Josephson-coupled rotors on a graph of seven sites and seven bonds

Each site has an angle θᵢ of period 2π, with Lᵢ = −i∂/∂θᵢ and θᵢⱼ = θᵢ − θⱼ. Enclose the lowest eigenvalue E₀ of
  (a) H = 3L₁² + 2L₂² + L₃² + L₄² + 2L₅² + 3L₆² + 3L₇² − 16 cos θ₁₂ − 30 cos θ₂₃ − 60 cos θ₃₄ − 30 cos θ₃₅ − 60 cos θ₄₆ − 60 cos θ₅₆ − 30 cos θ₅₇
  (b) H = L₁² + 3L₂² + L₃² + 2L₄² + L₅² + 2L₆² + L₇² − 30 cos θ₁₂ − 60 cos θ₂₃ − 60 cos θ₃₄ − 30 cos θ₃₅ − 60 cos θ₄₆ − 60 cos θ₅₆ − 16 cos θ₅₇
  (c) H = 2L₁² + 2L₂² + L₃² + 2L₄² + L₅² + 2L₆² + 2L₇² − 8 cos θ₁₂ − 30 cos θ₂₃ − 60 cos θ₃₄ − 30 cos θ₃₅ − 8 cos θ₄₆ − 8 cos θ₅₆ − 60 cos θ₅₇

Bounds are rounded outwards (lower ones down, upper ones up). Percentages come from the rounded numbers as printed.

(a) For positive ψ, the least value of Hψ/ψ is a lower bound (Barta). Take ln ψ = cos θ₁₂ + (3/2) cos θ₂₃ + (5/2) cos θ₃₄ + cos θ₃₅ + 2 cos θ₄₆ + (3/2) cos θ₅₆ + cos θ₅₇. With aᵢⱼ for its coefficients and sᵢ = Σⱼ aᵢⱼ, Lᵢ²ψ/ψ = Σⱼ aᵢⱼ cos θᵢⱼ − (Σⱼ aᵢⱼ sin θᵢⱼ)², and by Cauchy–Schwarz the square is at most sᵢΣⱼ aᵢⱼ sin²θᵢⱼ. The sites have s = 1, 5/2, 5, 9/2, 7/2, 7/2, 1. For H = Σ CᵢLᵢ² − Σ Jᵢⱼ cos θᵢⱼ, a bond with cosine c then contributes at least −aᵢⱼ(Cᵢsᵢ + Cⱼsⱼ)(1 − c²) − [Jᵢⱼ − aᵢⱼ(Cᵢ + Cⱼ)]c:
  1–2: −8(1 − c²) − 11c ≥ −377/32, at c = 11/16
  2–3: −15(1 − c²) − (51/2)c ≥ −2067/80, at c = 17/20
  3–4: −(95/4)(1 − c²) − 55c ≥ −55, at c = 1
  3–5: −12(1 − c²) − 27c ≥ −27, at c = 1
  4–6: −30(1 − c²) − 52c ≥ −788/15, at c = 13/15
  5–6: −(105/4)(1 − c²) − (105/2)c ≥ −105/2, at c = 1
  5–7: −10(1 − c²) − 25c ≥ −25, at c = 1
Adding the minima, E₀ ≥ −249.6521.

For an upper bound, take cos⁴(θ₁₂/2) cos⁸(θ₂₃/2) cos¹⁸(θ₃₄/2) cos¹²(θ₄₆/2) cos¹⁰(θ₅₆/2) cos⁶(θ₅₇/2). These bonds form a tree, so their angles are independent. A power n has ⟨cos θ⟩ = n/(n + 1), and adds n²/(8n − 4) to ⟨L²⟩ at each end. A bond outside the tree has the product of these means along its path, as the sines average to 0. So ⟨H⟩ = 5·(4/7) + 3·(16/15) + 2·(81/35) + 4·(36/23) + 5·(25/19) + 5·(9/11) − 16·(4/5) − 30·(8/9) − 60·(18/19) − 30·(18/19)·(12/13)·(10/11) − 60·(12/13) − 60·(10/11) − 30·(6/7) ≤ −228.1865.

Hence −249.6521 ≤ E₀ ≤ −228.1865, a gap of 37% of the trial energy's height above the classical minimum (286 − 228.1865 = 57.8135).

(b) Take ln ψ = cos θ₁₂ + 2 cos θ₂₃ + 2 cos θ₃₄ + (3/2) cos θ₃₅ + 2 cos θ₄₆ + 2 cos θ₅₆ + cos θ₅₇. The sites have s = 1, 3, 11/2, 4, 9/2, 4, 1. The bonds give
  1–2: −10(1 − c²) − 26c ≥ −26, at c = 1
  2–3: −29(1 − c²) − 52c ≥ −1517/29, at c = 26/29
  3–4: −27(1 − c²) − 54c ≥ −54, at c = 1
  3–5: −15(1 − c²) − 27c ≥ −543/20, at c = 9/10
  4–6: −32(1 − c²) − 52c ≥ −425/8, at c = 13/16
  5–6: −25(1 − c²) − 54c ≥ −54, at c = 1
  5–7: −(11/2)(1 − c²) − 14c ≥ −14, at c = 1
Adding the minima, E₀ ≥ −280.5854.

For an upper bound, take cos⁶(θ₁₂/2) cos¹⁰(θ₂₃/2) cos¹⁴(θ₃₄/2) cos¹²(θ₄₆/2) cos¹⁴(θ₅₆/2) cos⁸(θ₅₇/2). So ⟨H⟩ = 4·(9/11) + 4·(25/19) + 3·(49/27) + 4·(36/23) + 3·(49/27) + 2·(16/15) − 30·(6/7) − 60·(10/11) − 60·(14/15) − 30·(14/15)·(12/13)·(14/15) − 60·(12/13) − 60·(14/15) − 16·(8/9) ≤ −258.1706.

Hence −280.5854 ≤ E₀ ≤ −258.1706, a gap of 39% of the trial energy's height above the classical minimum (316 − 258.1706 = 57.8294).

(c) Take ln ψ = (1/2) cos θ₁₂ + (3/2) cos θ₂₃ + (5/2) cos θ₃₄ + (3/2) cos θ₃₅ + (1/2) cos θ₄₆ + (1/2) cos θ₅₆ + (5/2) cos θ₅₇. The sites have s = 1/2, 2, 11/2, 3, 9/2, 1, 5/2. The bonds give
  1–2: −(5/2)(1 − c²) − 6c ≥ −6, at c = 1
  2–3: −(57/4)(1 − c²) − (51/2)c ≥ −975/38, at c = 17/19
  3–4: −(115/4)(1 − c²) − (105/2)c ≥ −2425/46, at c = 21/23
  3–5: −15(1 − c²) − 27c ≥ −543/20, at c = 9/10
  4–6: −4(1 − c²) − 6c ≥ −25/4, at c = 3/4
  5–6: −(13/4)(1 − c²) − (13/2)c ≥ −13/2, at c = 1
  5–7: −(95/4)(1 − c²) − (105/2)c ≥ −105/2, at c = 1
Adding the minima, E₀ ≥ −176.7753.

For an upper bound, take cos⁴(θ₁₂/2) cos⁸(θ₂₃/2) cos¹²(θ₃₄/2) cos¹²(θ₃₅/2) cos⁴(θ₄₆/2) cos¹²(θ₅₇/2). So ⟨H⟩ = 4·(4/7) + 3·(16/15) + 3·(36/23) + 2·(36/23) + 4·(4/7) + 3·(36/23) − 8·(4/5) − 30·(8/9) − 60·(12/13) − 30·(12/13) − 8·(4/5) − 8·(12/13)·(12/13)·(4/5) − 60·(12/13) ≤ −163.0882.

Hence −176.7753 ≤ E₀ ≤ −163.0882, a gap of 33% of the trial energy's height above the classical minimum (204 − 163.0882 = 40.9118).